Raising a lower bound one three-body moment at a time: one C–C π bond and one C–O π bond of crotonaldehyde with its C1–C2–C3–C4 dihedral at 150°

Crotonaldehyde (C₄H₆O, SMILES C/C=C/C=O, with its heavy atoms numbered from the left), turned about its C2–C3 bond so that the dihedral C1–C2–C3–C4 is 150° (from 180°). Bond lengths in Å: C2–C3 1.33; C4–O 1.21. We keep 4 electrons in 4 atom-centred combinations of RHF/6-31G orbitals, and freeze the other 34. They are 1 = p(C2), 2 = p(C3), 3 = p(C4), 4 = p(O).

Let a_p and b_p remove an up and a down electron from orbital p, and E_pq = a_p†a_q + b_p†b_q. Then H = Σ h_pq E_pq + ½ Σ (pq|rs) (E_pq E_rs − δ_qr E_ps) is defined by these rounded integrals, with h_pq = h_qp and (pq|rs) = (qp|rs) = (rs|pq). Any others are set to zero. That can drop small repulsion integrals, apart from their mean field, which we add to h. With that and the rounding, this H is only a model of the active space. Energies are in millihartree.
h11 = −985, h22 = −1187, h33 = −1273, h44 = −1413, h12 = −146, h13 = 4, h23 = −114, h24 = 8, h34 = −158
(11|11) = 619, (11|22) = 332, (11|33) = 205, (11|44) = 145, (22|22) = 617, (22|33) = 314, (22|44) = 211, (33|33) = 646, (33|44) = 369, (44|44) = 816
(12|12) = 6, (23|23) = 4, (34|34) = 5
(11|12) = −13, (11|14) = 4, (11|23) = −2, (11|34) = −3, (22|12) = −12, (22|23) = −6, (22|24) = 5, (22|34) = −4, (33|12) = −3, (33|23) = −9, (33|34) = −8, (44|12) = −2, (44|14) = 4, (44|23) = −6, (44|24) = 5, (44|34) = −16

E₀ is the lowest energy of this finite-basis H for N↑ = 2 up and N↓ = 2 down electrons. Write u_p = a_p†a_p and d_p = b_p†b_p for the occupations. ⟨H⟩ is linear in the moments, the expectation values of normal-ordered products, which make up the reduced density matrices (RDMs). As H is real, we can take the state to be real, so that a product and its adjoint have the same moment. We also average every state over exchanging up and down, so that ⟨d1⟩ = ⟨u1⟩ and so on. Minimizing ⟨H⟩ over all values of the moments that meet a chosen set of necessary conditions is a semidefinite program, and gives a lower bound (the variational 2-RDM method, or bootstrap).

The N-representability conditions that we impose are:
- Sum rules: ⟨(N↑ − 2)X⟩ = ⟨(N↓ − 2)X⟩ = 0, where X is 1, a_p†a_q or b_p†b_q.
- Products of occupations have the moments of some probability distribution over determinants. Any other moment has the box bounds ±0.5.
- The square O†O has ⟨O†O⟩ ≥ 0 for every real combination O of the operators in a chosen basis, so that their moment matrix ⟨A†B⟩ is positive semidefinite. It has a block for each way of changing N↑ and N↓, up to exchanging them: a†a (with b†b and 1), a†b, aa, ba, a†a†, a†b†, a and a†. Complete blocks give the P (pair), Q (hole pair) and G (particle–hole) conditions.

This H is small enough to diagonalize, so we do that first. To make a trial state, we take the main kets of the exact lowest state, and optimize and round their amplitudes. This trial state, which we don't normalize, gives an upper bound. In its kets, pq creates the singlet pair a_p†b_q† + a_q†b_p†, and pp creates a_p†b_p†.
ψ = 100|12 44⟩ + 98|12 34⟩ + 80|22 44⟩ + 78|22 34⟩ + 62|11 34⟩ + 54|11 44⟩ + 44|12 33⟩ − 36|14 33⟩ + 35|13 44⟩ + 31|22 33⟩ + 30|23 44⟩ + 28|11 33⟩ − 26|24 33⟩ − 22|14 22⟩ − 14|14 23⟩ + 13|11 24⟩ − 8|13 22⟩ + 6|33 44⟩ + 5|11 23⟩
Its energy is U ≈ −3770.736, and its correlation energy, counted from the determinant of its most occupied natural orbitals, is 60. The orbitals hold 0.90, 1.04, 0.81 and 1.25 electrons. By the gap we mean U minus the lower bound, and by a gain or loss a rise or fall of the lower bound.

Let T be a product that moves one or two electrons, and let Π project on a pattern of occupations of some spin orbitals that T leaves alone, its spectators. The Cauchy–Schwarz inequality gives |⟨ΠT⟩| ≤ √(⟨ΠT†T⟩⟨ΠTT†⟩), which is the condition from a 2×2 moment matrix. For T = a1†a2, say, T†T = u2(1 − u1) and TT† = u1(1 − u2). So the right side has the probabilities of the determinants that ΠT acts on and leads to, and our distribution gives both. With one spectator for a T that moves two electrons, or two for a T that moves one, the left sides for all the patterns share a single new three-body moment z: the average of T times the spectators' occupations. Each confines z to an interval, and if the intervals don't meet, the minimizer is ruled out.

We start with these operators in the basis:
Complete blocks: a†a, a†b
The bound is then −3779.00.

At each step we add one three-body moment with its inequalities. A candidate's conflict is the highest lower end of its intervals minus the lowest upper end, which is never positive in a true state. We work it out for every new moment whose patterns can all occur. Where it is positive, we shortlist the moments with the largest conflicts, the best by a cheap score that uses ψ, and a few at random. We try each candidate by solving again, and keep the best. Those that we show or work through are picked afterwards: the winner, and a random sample of the others. Choices are made before rounding, and ties or very near ties are broken arbitrarily. Gains, losses and computed bounds follow from the rounded gaps, so a very small gain or loss shows as zero. Moments, matrix entries, weights and other diagnostics are each rounded from unrounded values, so they can disagree in the last digits, or show as zero when small. Numbers are computed in floating point unless they are called proved. Proved bounds are rounded outwards, and the windows between them come from the printed numbers, as do percentages. By the minimizer we mean the optimal moments, taken near their analytic centre if they aren't unique.

Step 1. The gap is 8.26. We try 21 candidates, and show 7.
The off-diagonal moments that lower the minimizer's energy most, relative to ψ, are ⟨a2†a3⟩ = 0.169 (0.153 in ψ; coefficient −456 in ⟨H⟩, counting every term with this moment), ⟨a2†b2†b3a3⟩ = −0.05 (0.02 in ψ; coefficient 8 in ⟨H⟩), ⟨d2a2†a3⟩ = 0.089 (0.069 in ψ; coefficient −24 in ⟨H⟩) and ⟨d4a2†a3⟩ = 0.103 (0.090 in ψ; coefficient −24 in ⟨H⟩).
The minimizer's likeliest determinants, leaving out mirror images, have these probabilities (and in ψ): u1u3d2d4 0.13 (0.11), u1u4d2d3 0.10 (0.088), u2u4d2d4 0.074 (0.059), u1u4d2d4 0.072 (0.092), u2u3d2d4 0.040 (0.056), u1u4d1d4 0.038 (0.027), u1u3d1d4 0.023 (0.035).
(a) Take T = a1†a3 and z = ⟨u4d3T⟩. The minimizer has ⟨T⟩ = 0.055 (0.0571 in ψ; coefficient 16 in ⟨H⟩), ⟨u4T⟩ = 0.105 (0.092 in ψ; coefficient 0 in ⟨H⟩) and ⟨d3T⟩ = 0.023 (0.038 in ψ; coefficient 0 in ⟨H⟩).
For u4 = 1 and d3 = 1, |z| ≤ √(0.0189 × 0.137) = 0.051.
For u4 = 1 and d3 = 0, |⟨u4T⟩ − z| ≤ √(0.0367 × 0.110) = 0.064, so 0.041 ≤ z ≤ 0.169.
For u4 = 0 and d3 = 1, |⟨d3T⟩ − z| ≤ √(0.032 × 0.0104) = 0.018, so 0.005 ≤ z ≤ 0.041.
For u4 = 0 and d3 = 0, |⟨T⟩ − ⟨u4T⟩ − ⟨d3T⟩ + z| ≤ √(0.14 × 0) = 0.000, so 0.073 ≤ z ≤ 0.073.
The conflict is 0.032, and adding z gains 1.75.
(b) Take T = a2†a4 and z = ⟨u3d2T⟩. The minimizer has ⟨T⟩ = −0.031 (−0.036 in ψ; coefficient 32 in ⟨H⟩), ⟨d2T⟩ = −0.012 (−0.003 in ψ; coefficient 20 in ⟨H⟩) and ⟨u3T⟩ = −0.089 (−0.077 in ψ; coefficient 0 in ⟨H⟩).
For u3 = 1 and d2 = 1, |z| ≤ √(0.0321 × 0.055) = 0.042.
For u3 = 1 and d2 = 0, |⟨u3T⟩ − z| ≤ √(0.0235 × 0.119) = 0.053, so −0.142 ≤ z ≤ −0.036.
For u3 = 0 and d2 = 1, |⟨d2T⟩ − z| ≤ √(0.17 × 0) = 0.000, so −0.012 ≤ z ≤ −0.012.
For u3 = 0 and d2 = 0, |⟨T⟩ − ⟨d2T⟩ − ⟨u3T⟩ + z| ≤ √(0.074 × 0.0104) = 0.028, so −0.098 ≤ z ≤ −0.042.
The conflict is 0.030, and adding z gains 1.40.
Other candidates:
T | spectators | conflict | gain
a2†a3 | u1, d3 | 0.036 | 2.91
a2†a4 | u3, d3 | 0.022 | 0.82
a3†a4 | u1, d4 | 0.0069 | 1.62
a3†a4 | d3, d4 | 0.0085 | 2.19
a1†b2†b1a4 | u2 | 0.043 | 1.57
We keep T = a2†a3 with spectators u1 and d3.

Step 2. The gap is 5.35. We try 18 candidates, and show 10.
(a) Take T = a3†a4 and z = ⟨u1d3T⟩. The minimizer has ⟨T⟩ = 0.4177 (0.424 in ψ; coefficient −632 in ⟨H⟩), ⟨u1T⟩ = 0.1965 (0.201 in ψ; coefficient −12 in ⟨H⟩) and ⟨d3T⟩ = 0.1456 (0.141 in ψ; coefficient −32 in ⟨H⟩).
For u1 = 1 and d3 = 1, |z| ≤ √(0.1425 × 0.02571) = 0.0605.
For u1 = 1 and d3 = 0, |⟨u1T⟩ − z| ≤ √(0.1034 × 0.1620) = 0.1294, so 0.0671 ≤ z ≤ 0.3259.
For u1 = 0 and d3 = 1, |⟨d3T⟩ − z| ≤ √(0.1745 × 0.04133) = 0.0849, so 0.0607 ≤ z ≤ 0.2305.
For u1 = 0 and d3 = 0, |⟨T⟩ − ⟨u1T⟩ − ⟨d3T⟩ + z| ≤ √(0.1560 × 0.1319) = 0.1434, so −0.2190 ≤ z ≤ 0.0678.
The conflict is 0.0066, and adding z gains 0.18.
(b) Take T = a1†b1†b4a4 and z = ⟨u2T⟩. The minimizer has ⟨T⟩ = −0.047 (0.00 in ψ; coefficient 0 in ⟨H⟩).
For u2 = 1, |z| ≤ √(0.10 × 0) = 0.000.
For u2 = 0, |⟨T⟩ − z| ≤ √(0.010 × 0.010) = 0.010, so −0.057 ≤ z ≤ −0.037.
The conflict is 0.037, and adding z gains 0.20.
Other candidates:
T | spectators | conflict | gain
a2†a4 | u1, d4 | 0.016 | 0.73
a2†a4 | u3, d4 | 0.016 | 0.73
a3†a4 | d1, d4 | 0.0073 | 0.06
a3†a4 | d2, d3 | 0.0064 | 0.00
a3†a4 | d2, d4 | 0.010 | 0.05
a1†b1†b3a3 | u2 | 0.036 | 0.09
a1†b1†b4a4 | u3 | 0.037 | 0.20
a2†b2†b4a4 | u1 | 0.043 | 0.39
We keep T = a2†a4 with spectators u1 and d4.

Step 3. The gap is 4.62. We try 20 candidates, and show 11.
(a) Take T = a3†a4 and z = ⟨u2d3T⟩. The minimizer has ⟨T⟩ = 0.4172 (0.424 in ψ; coefficient −632 in ⟨H⟩), ⟨u2T⟩ = 0.2202 (0.2229 in ψ; coefficient −16 in ⟨H⟩) and ⟨d3T⟩ = 0.1446 (0.1413 in ψ; coefficient −32 in ⟨H⟩).
For u2 = 1 and d3 = 1, |z| ≤ √(0.1698 × 0.04329) = 0.0857.
For u2 = 1 and d3 = 0, |⟨u2T⟩ − z| ≤ √(0.1606 × 0.1306) = 0.1448, so 0.0754 ≤ z ≤ 0.3650.
For u2 = 0 and d3 = 1, |⟨d3T⟩ − z| ≤ √(0.1465 × 0.02202) = 0.0568, so 0.0878 ≤ z ≤ 0.2014.
For u2 = 0 and d3 = 0, |⟨T⟩ − ⟨u2T⟩ − ⟨d3T⟩ + z| ≤ √(0.1020 × 0.1643) = 0.1295, so −0.1819 ≤ z ≤ 0.0771.
The conflict is 0.0107, and adding z gains 0.30.
(b) Take T = a3†a4 and z = ⟨d2d4T⟩. The minimizer has ⟨T⟩ = 0.4172 (0.424 in ψ; coefficient −632 in ⟨H⟩), ⟨d2T⟩ = 0.2177 (0.224 in ψ; coefficient −16 in ⟨H⟩) and ⟨d4T⟩ = 0.2939 (0.299 in ψ; coefficient −64 in ⟨H⟩).
For d2 = 1 and d4 = 1, |z| ≤ √(0.1580 × 0.1647) = 0.1613.
For d2 = 1 and d4 = 0, |⟨d2T⟩ − z| ≤ √(0.1351 × 0.03227) = 0.0660, so 0.1517 ≤ z ≤ 0.2837.
For d2 = 0 and d4 = 1, |⟨d4T⟩ − z| ≤ √(0.1214 × 0.1453) = 0.1328, so 0.1611 ≤ z ≤ 0.4267.
For d2 = 0 and d4 = 0, |⟨T⟩ − ⟨d2T⟩ − ⟨d4T⟩ + z| ≤ √(0.1643 × 0.01799) = 0.0544, so 0.0400 ≤ z ≤ 0.1488.
The conflict is 0.0123, and adding z gains 0.34.
Other candidates:
T | spectators | conflict | gain
a1†a2 | u3, d2 | 0.0041 | 0.00
a1†a2 | d1, d3 | 0.0036 | 0.00
a3†a4 | u1, d4 | 0.0082 | 0.71
a3†a4 | u2, d4 | 0.0082 | 0.71
a3†a4 | d1, d4 | 0.0088 | 0.17
a3†a4 | d2, d3 | 0.0070 | 0.06
a3†a4 | d3, d4 | 0.0050 | 0.73
a1†b3†b4a4 | u2 | 0.028 | 1.15
a2†b3†b4a3 | u1 | 0.028 | 1.50
We keep T = a2†b3†b4a3 with spectator u1.

Step 4. The gap is 3.12. We try 18 candidates, and show 8.
The minimizer's likeliest determinants, leaving out mirror images, have these probabilities (and in ψ): u1u3d2d4 0.14 (0.11), u1u4d2d3 0.095 (0.088), u2u4d2d4 0.091 (0.059), u1u4d2d4 0.069 (0.092), u2u3d2d4 0.036 (0.056), u1u4d1d4 0.034 (0.027), u1u3d1d4 0.024 (0.035).
Take T = a1†a2 and z = ⟨u3d1T⟩. The minimizer has ⟨T⟩ = 0.4313 (0.437 in ψ; coefficient −584 in ⟨H⟩), ⟨d1T⟩ = 0.1810 (0.1830 in ψ; coefficient −52 in ⟨H⟩) and ⟨u3T⟩ = 0.1654 (0.1684 in ψ; coefficient −12 in ⟨H⟩).
For u3 = 1 and d1 = 1, |z| ≤ √(0.1046 × 0.03711) = 0.0623.
For u3 = 1 and d1 = 0, |⟨u3T⟩ − z| ≤ √(0.06651 × 0.1513) = 0.1003, so 0.0651 ≤ z ≤ 0.2657.
For u3 = 0 and d1 = 1, |⟨d1T⟩ − z| ≤ √(0.2075 × 0.06252) = 0.1139, so 0.0671 ≤ z ≤ 0.2949.
For u3 = 0 and d1 = 0, |⟨T⟩ − ⟨d1T⟩ − ⟨u3T⟩ + z| ≤ √(0.1276 × 0.1846) = 0.1535, so −0.2384 ≤ z ≤ 0.0686.
The conflict is 0.0048, and adding z gains 0.24.
Other candidates:
T | spectators | conflict | gain
a1†a2 | u3, d2 | 0.0077 | 0.00
a1†a2 | u4, d1 | 0.0048 | 0.24
a1†a2 | d1, d3 | 0.0068 | 0.04
a1†a2 | d1, d4 | 0.0049 | 0.04
a1†a2 | d2, d4 | 0.0071 | 0.00
a3†a4 | d2, d4 | 0.0086 | 0.17
a1†b1†b4a4 | u2 | 0.023 | 0.04
We keep T = a1†a2 with spectators u3 and d1.

Step 5. The gap is 2.881. We try 19 candidates, and show 9.
(a) Take T = a3†a4 and z = ⟨d1d4T⟩. The minimizer has ⟨T⟩ = 0.41777 (0.424 in ψ; coefficient −632 in ⟨H⟩), ⟨d1T⟩ = 0.17959 (0.184 in ψ; coefficient −12 in ⟨H⟩) and ⟨d4T⟩ = 0.29593 (0.2988 in ψ; coefficient −64 in ⟨H⟩).
For d1 = 1 and d4 = 1, |z| ≤ √(0.1051 × 0.1237) = 0.11402.
For d1 = 1 and d4 = 0, |⟨d1T⟩ − z| ≤ √(0.1685 × 0.02529) = 0.06528, so 0.11431 ≤ z ≤ 0.24487.
For d1 = 0 and d4 = 1, |⟨d4T⟩ − z| ≤ √(0.1784 × 0.1879) = 0.18309, so 0.11284 ≤ z ≤ 0.47902.
For d1 = 0 and d4 = 0, |⟨T⟩ − ⟨d1T⟩ − ⟨d4T⟩ + z| ≤ √(0.1307 × 0.02368) = 0.05563, so 0.00212 ≤ z ≤ 0.11338.
The conflict is 0.00093, and adding z gains 0.029.
(b) Take T = a3†a4 and z = ⟨d3d4T⟩. The minimizer has ⟨T⟩ = 0.4178 (0.424 in ψ; coefficient −632 in ⟨H⟩), ⟨d3T⟩ = 0.1422 (0.1413 in ψ; coefficient −32 in ⟨H⟩) and ⟨d4T⟩ = 0.2959 (0.2988 in ψ; coefficient −64 in ⟨H⟩).
For d3 = 1 and d4 = 1, |z| ≤ √(0.0210 × 0.01764) = 0.0192.
For d3 = 1 and d4 = 0, |⟨d3T⟩ − z| ≤ √(0.2940 × 0.04806) = 0.1189, so 0.0233 ≤ z ≤ 0.2611.
For d3 = 0 and d4 = 1, |⟨d4T⟩ − z| ≤ √(0.2625 × 0.2940) = 0.2778, so 0.0181 ≤ z ≤ 0.5737.
For d3 = 0 and d4 = 0, |⟨T⟩ − ⟨d3T⟩ − ⟨d4T⟩ + z| ≤ √(0.0052 × 0.00091) = 0.0022, so 0.0181 ≤ z ≤ 0.0225.
The conflict is 0.0041, and adding z gains 0.512.
Other candidates:
T | spectators | conflict | gain
a1†a2 | u3, d2 | 0.0081 | 0.204
a2†a3 | u1, d2 | 0.0025 | 0.046
a2†a3 | u4, d2 | 0.0025 | 0.046
a3†a4 | u1, d3 | 0.0068 | 0.130
a3†a4 | u2, d3 | 0.0068 | 0.130
a1†b2†b4a4 | d1 | 0.011 | 0.008
a1†b3†b4a4 | u3 | 0.0027 | 0.052
We keep T = a3†a4 with spectators d3 and d4.

Step 6. The gap is 2.369. We try 17 candidates, and show 8.
(a) Take T = a1†a2 and z = ⟨d1d3T⟩. The minimizer has ⟨T⟩ = 0.4331 (0.437 in ψ; coefficient −584 in ⟨H⟩), ⟨d1T⟩ = 0.1820 (0.1830 in ψ; coefficient −52 in ⟨H⟩) and ⟨d3T⟩ = 0.1749 (0.1756 in ψ; coefficient −12 in ⟨H⟩).
For d1 = 1 and d3 = 1, |z| ≤ √(0.1456 × 0.04324) = 0.0793.
For d1 = 1 and d3 = 0, |⟨d1T⟩ − z| ≤ √(0.1711 × 0.06211) = 0.1031, so 0.0789 ≤ z ≤ 0.2851.
For d1 = 0 and d3 = 1, |⟨d3T⟩ − z| ≤ √(0.07087 × 0.1233) = 0.0935, so 0.0814 ≤ z ≤ 0.2684.
For d1 = 0 and d3 = 0, |⟨T⟩ − ⟨d1T⟩ − ⟨d3T⟩ + z| ≤ √(0.1204 × 0.2095) = 0.1588, so −0.2350 ≤ z ≤ 0.0826.
The conflict is 0.0021, and adding z gains 0.033.
(b) Take T = a1†b2†b3a2 and z = ⟨d1T⟩. The minimizer has ⟨T⟩ = 0.0847 (0.069 in ψ; coefficient 0 in ⟨H⟩).
For d1 = 1, |z| ≤ √(0.1456 × 0.00185) = 0.0164.
For d1 = 0, |⟨T⟩ − z| ≤ √(0.01867 × 0.2095) = 0.0625, so 0.0222 ≤ z ≤ 0.1472.
The conflict is 0.0058, and adding z gains 0.217.
Other candidates:
T | spectators | conflict | gain
a1†a2 | u3, d2 | 0.0055 | 0.125
a1†a2 | d2, d4 | 0.0021 | 0.044
a1†a3 | u4, d1 | 0.0023 | 0.153
a1†a4 | d3, d4 | 0.0014 | 0.003
a1†b1†b4a4 | u2 | 0.0076 | 0.006
a1†b2†b3a2 | d4 | 0.0058 | 0.217
We keep T = a1†b2†b3a2 with spectator d1.

Step 7. The gap is 2.152. We try 20 candidates, and show 7.
The minimizer's likeliest determinants, leaving out mirror images, have these probabilities (and in ψ): u1u3d2d4 0.14 (0.11), u1u4d2d3 0.093 (0.088), u2u4d2d4 0.089 (0.059), u1u4d2d4 0.070 (0.092), u2u3d2d4 0.036 (0.056), u1u4d1d4 0.033 (0.027), u1u3d1d4 0.026 (0.035).
(a) Take T = a1†a2 and z = ⟨u3d2T⟩. The minimizer has ⟨T⟩ = 0.4332 (0.437 in ψ; coefficient −584 in ⟨H⟩), ⟨u3T⟩ = 0.1665 (0.1684 in ψ; coefficient −12 in ⟨H⟩) and ⟨d2T⟩ = 0.2352 (0.239 in ψ; coefficient −48 in ⟨H⟩).
For u3 = 1 and d2 = 1, |z| ≤ √(0.05112 × 0.1489) = 0.0872.
For u3 = 1 and d2 = 0, |⟨u3T⟩ − z| ≤ √(0.1192 × 0.04335) = 0.0719, so 0.0946 ≤ z ≤ 0.2384.
For u3 = 0 and d2 = 1, |⟨d2T⟩ − z| ≤ √(0.1274 × 0.1660) = 0.1454, so 0.0898 ≤ z ≤ 0.3806.
For u3 = 0 and d2 = 0, |⟨T⟩ − ⟨u3T⟩ − ⟨d2T⟩ + z| ≤ √(0.2100 × 0.08083) = 0.1303, so −0.1618 ≤ z ≤ 0.0988.
The conflict is 0.0074, and adding z gains 0.151.
(b) Take T = a3†a4 and z = ⟨d2d4T⟩. The minimizer has ⟨T⟩ = 0.41958 (0.424 in ψ; coefficient −632 in ⟨H⟩), ⟨d2T⟩ = 0.22172 (0.2236 in ψ; coefficient −16 in ⟨H⟩) and ⟨d4T⟩ = 0.29728 (0.2988 in ψ; coefficient −64 in ⟨H⟩).
For d2 = 1 and d4 = 1, |z| ≤ √(0.1597 × 0.1752) = 0.16727.
For d2 = 1 and d4 = 0, |⟨d2T⟩ − z| ≤ √(0.1337 × 0.02484) = 0.05763, so 0.16409 ≤ z ≤ 0.27935.
For d2 = 0 and d4 = 1, |⟨d4T⟩ − z| ≤ √(0.1253 × 0.1367) = 0.13088, so 0.16640 ≤ z ≤ 0.42816.
For d2 = 0 and d4 = 0, |⟨T⟩ − ⟨d2T⟩ − ⟨d4T⟩ + z| ≤ √(0.1655 × 0.02576) = 0.06529, so 0.03413 ≤ z ≤ 0.16471.
The conflict is 0.00169, and adding z gains 0.022.
Other candidates:
T | spectators | conflict | gain
a1†a2 | u4, d2 | 0.0074 | 0.151
a1†a2 | d2, d4 | 0.0032 | 0.128
a2†a3 | u1, d2 | 0.0019 | 0.066
a1†b1†b4a3 | u2 | 0.0080 | 0.007
a1†b2†b3a4 | d1 | 0.016 | 0.011
We keep T = a1†a2 with spectators u3 and d2.

Step 8. The gap is 2.001. We try 16 candidates, and show 9.
(a) Take T = a3†a4 and z = ⟨u2d4T⟩. The minimizer has ⟨T⟩ = 0.4194 (0.424 in ψ; coefficient −632 in ⟨H⟩), ⟨u2T⟩ = 0.2208 (0.2229 in ψ; coefficient −16 in ⟨H⟩) and ⟨d4T⟩ = 0.2972 (0.2988 in ψ; coefficient −64 in ⟨H⟩).
For u2 = 1 and d4 = 1, |z| ≤ √(0.1633 × 0.1413) = 0.1519.
For u2 = 1 and d4 = 0, |⟨u2T⟩ − z| ≤ √(0.1746 × 0.02862) = 0.0707, so 0.1501 ≤ z ≤ 0.2915.
For u2 = 0 and d4 = 1, |⟨d4T⟩ − z| ≤ √(0.1216 × 0.1711) = 0.1442, so 0.1530 ≤ z ≤ 0.4414.
For u2 = 0 and d4 = 0, |⟨T⟩ − ⟨u2T⟩ − ⟨d4T⟩ + z| ≤ √(0.1250 × 0.02158) = 0.0519, so 0.0467 ≤ z ≤ 0.1505.
The conflict is 0.0025, and adding z gains 0.144.
(b) Take T = a2†b4†b3a3 and z = ⟨u1T⟩. The minimizer has ⟨T⟩ = 0.0664 (0.0642 in ψ; coefficient 0 in ⟨H⟩).
For u1 = 1, |z| ≤ √(0.0216 × 0.00538) = 0.0108.
For u1 = 0, |⟨T⟩ − z| ≤ √(0.01811 × 0.1560) = 0.0532, so 0.0132 ≤ z ≤ 0.1196.
The conflict is 0.0024, and adding z gains 0.331.
Other candidates:
T | spectators | conflict | gain
a1†a3 | u2, d1 | 0.00092 | 0.039
a3†a4 | u1, d3 | 0.00069 | 0.006
a3†a4 | u1, d4 | 0.0025 | 0.144
a3†a4 | u2, d3 | 0.00069 | 0.006
a3†a4 | d1, d3 | 0.0019 | 0.007
a3†a4 | d2, d4 | 0.0033 | 0.027
a1†b3†b4a4 | u2 | 0.0034 | 0.053
We keep T = a2†b4†b3a3 with spectator u1.

Step 9. The gap is 1.670. We try 12 candidates, and show 7.
(a) Take T = a2†a3 and z = ⟨u1d2T⟩. The minimizer has ⟨T⟩ = 0.16041 (0.153 in ψ; coefficient −456 in ⟨H⟩), ⟨u1T⟩ = 0.04176 (0.0391 in ψ; coefficient −8 in ⟨H⟩) and ⟨d2T⟩ = 0.07400 (0.069 in ψ; coefficient −24 in ⟨H⟩).
For u1 = 1 and d2 = 1, |z| ≤ √(0.1407 × 0.004177) = 0.02424.
For u1 = 1 and d2 = 0, |⟨u1T⟩ − z| ≤ √(0.05193 × 0.005803) = 0.01736, so 0.02440 ≤ z ≤ 0.05912.
For u1 = 0 and d2 = 1, |⟨d2T⟩ − z| ≤ √(0.01997 × 0.1216) = 0.04928, so 0.02472 ≤ z ≤ 0.12328.
For u1 = 0 and d2 = 0, |⟨T⟩ − ⟨u1T⟩ − ⟨d2T⟩ + z| ≤ √(0.02299 × 0.2161) = 0.07049, so −0.11514 ≤ z ≤ 0.02584.
The conflict is 0.00048, and adding z gains 0.001.
(b) Take T = a3†a4 and z = ⟨u1d4T⟩. The minimizer has ⟨T⟩ = 0.41944 (0.424 in ψ; coefficient −632 in ⟨H⟩), ⟨u1T⟩ = 0.19897 (0.2008 in ψ; coefficient −12 in ⟨H⟩) and ⟨d4T⟩ = 0.29684 (0.2988 in ψ; coefficient −64 in ⟨H⟩).
For u1 = 1 and d4 = 1, |z| ≤ √(0.1243 × 0.1679) = 0.14446.
For u1 = 1 and d4 = 0, |⟨u1T⟩ − z| ≤ √(0.1225 × 0.02477) = 0.05508, so 0.14389 ≤ z ≤ 0.25405.
For u1 = 0 and d4 = 1, |⟨d4T⟩ − z| ≤ √(0.1607 × 0.1444) = 0.15233, so 0.14451 ≤ z ≤ 0.44917.
For u1 = 0 and d4 = 0, |⟨T⟩ − ⟨u1T⟩ − ⟨d4T⟩ + z| ≤ √(0.1770 × 0.02541) = 0.06706, so 0.00931 ≤ z ≤ 0.14343.
The conflict is 0.00108, and adding z gains 0.094.
Other candidates:
T | spectators | conflict | gain
a3†a4 | u2, d4 | 0.0010 | 0.094
a1†b1†b4a2 | d2 | 0.00029 | 0.000
a1†b3†b2a2 | d1 | 0.00084 | 0.015
a1†b3†b4a4 | u2 | 0.0020 | 0.023
a1†b3†b4a4 | u3 | 0.0020 | 0.023
We keep T = a3†a4 with spectators u1 and d4.

Step 10. The gap is 1.576. We try 8 candidates.
The minimizer's likeliest determinants, leaving out mirror images, have these probabilities (and in ψ): u1u3d2d4 0.13 (0.11), u1u4d2d3 0.10 (0.088), u2u4d2d4 0.078 (0.059), u1u4d2d4 0.077 (0.092), u2u3d2d4 0.041 (0.056), u1u4d1d4 0.032 (0.027), u1u3d1d4 0.028 (0.035).
(a) Take T = a3†a4 and z = ⟨d2d4T⟩. The minimizer has ⟨T⟩ = 0.41966 (0.424 in ψ; coefficient −632 in ⟨H⟩), ⟨d2T⟩ = 0.22155 (0.2236 in ψ; coefficient −16 in ⟨H⟩) and ⟨d4T⟩ = 0.29681 (0.2988 in ψ; coefficient −64 in ⟨H⟩).
For d2 = 1 and d4 = 1, |z| ≤ √(0.1551 × 0.1702) = 0.16247.
For d2 = 1 and d4 = 0, |⟨d2T⟩ − z| ≤ √(0.1422 × 0.02622) = 0.06106, so 0.16049 ≤ z ≤ 0.28261.
For d2 = 0 and d4 = 1, |⟨d4T⟩ − z| ≤ √(0.1301 × 0.1418) = 0.13582, so 0.16099 ≤ z ≤ 0.43263.
For d2 = 0 and d4 = 0, |⟨T⟩ − ⟨d2T⟩ − ⟨d4T⟩ + z| ≤ √(0.1577 × 0.02429) = 0.06189, so 0.03681 ≤ z ≤ 0.16059.
The conflict is 0.00040, and adding z gains 0.003.
(b) Take T = a1†b3†b4a4 and z = ⟨u2T⟩. The minimizer has ⟨T⟩ = −0.0366 (−0.032 in ψ; coefficient 0 in ⟨H⟩).
For u2 = 1, |z| ≤ √(0.155 × 0.000794) = 0.0111.
For u2 = 0, |⟨T⟩ − z| ≤ √(0.02134 × 0.0243) = 0.0228, so −0.0594 ≤ z ≤ −0.0138.
The conflict is 0.0027, and adding z gains 0.035.
Other candidates:
T | spectators | conflict | gain
a3†a4 | d1, d4 | 0.00038 | 0.003
a1†b1†b4a2 | d2 | 0.00044 | 0.000
a1†b1†b4a2 | d3 | 0.00044 | 0.000
a1†b3†b2a2 | d1 | 0.00094 | 0.034
a1†b3†b2a2 | d4 | 0.00094 | 0.034
a1†b3†b4a4 | u3 | 0.0027 | 0.035
We keep T = a1†b3†b4a4 with spectator u2.

With 10 three-body moments, the bound is −3772.277 and the gap is 1.541. We stop here to keep the program small. This is what each of the earlier moments is now worth:
T | spectators | gain when added | loss if removed now
a2†a3 | u1, d3 | 2.91 | 0.080
a2†a4 | u1, d4 | 0.73 | 0.000
a2†b3†b4a3 | u1 | 1.50 | 0.063
a1†a2 | u3, d1 | 0.24 | 0.618
a3†a4 | d3, d4 | 0.512 | 0.013
a1†b2†b3a2 | d1 | 0.217 | 0.064
a1†a2 | u3, d2 | 0.151 | 0.269
a2†b4†b3a3 | u1 | 0.331 | 0.268
a3†a4 | u1, d4 | 0.094 | 0.106
Adding all the 230 other such moments whose patterns can all occur would leave a gap of 1.449.
For comparison, complete P, Q and G conditions with our distribution over determinants but none of these inequalities would leave a gap of 1.638. Adding the T1 and T2 conditions as well, ⟨O†O + OO†⟩ ≥ 0 for every cubic O, would leave 0.037.

The sum-of-squares certificate for the conditions that we chose, rounded to rational numbers and verified in exact arithmetic, proves E₀ ≥ −3772.277.

With the trial state, we have proved −3772.277 ≤ E₀ ≤ −3770.735, a window of 1.542, or 2.6% of ψ's correlation energy. Our earlier diagonalization gave E₀ ≈ −3770.773, so the lower bound is off by 1.504 and the upper by 0.038.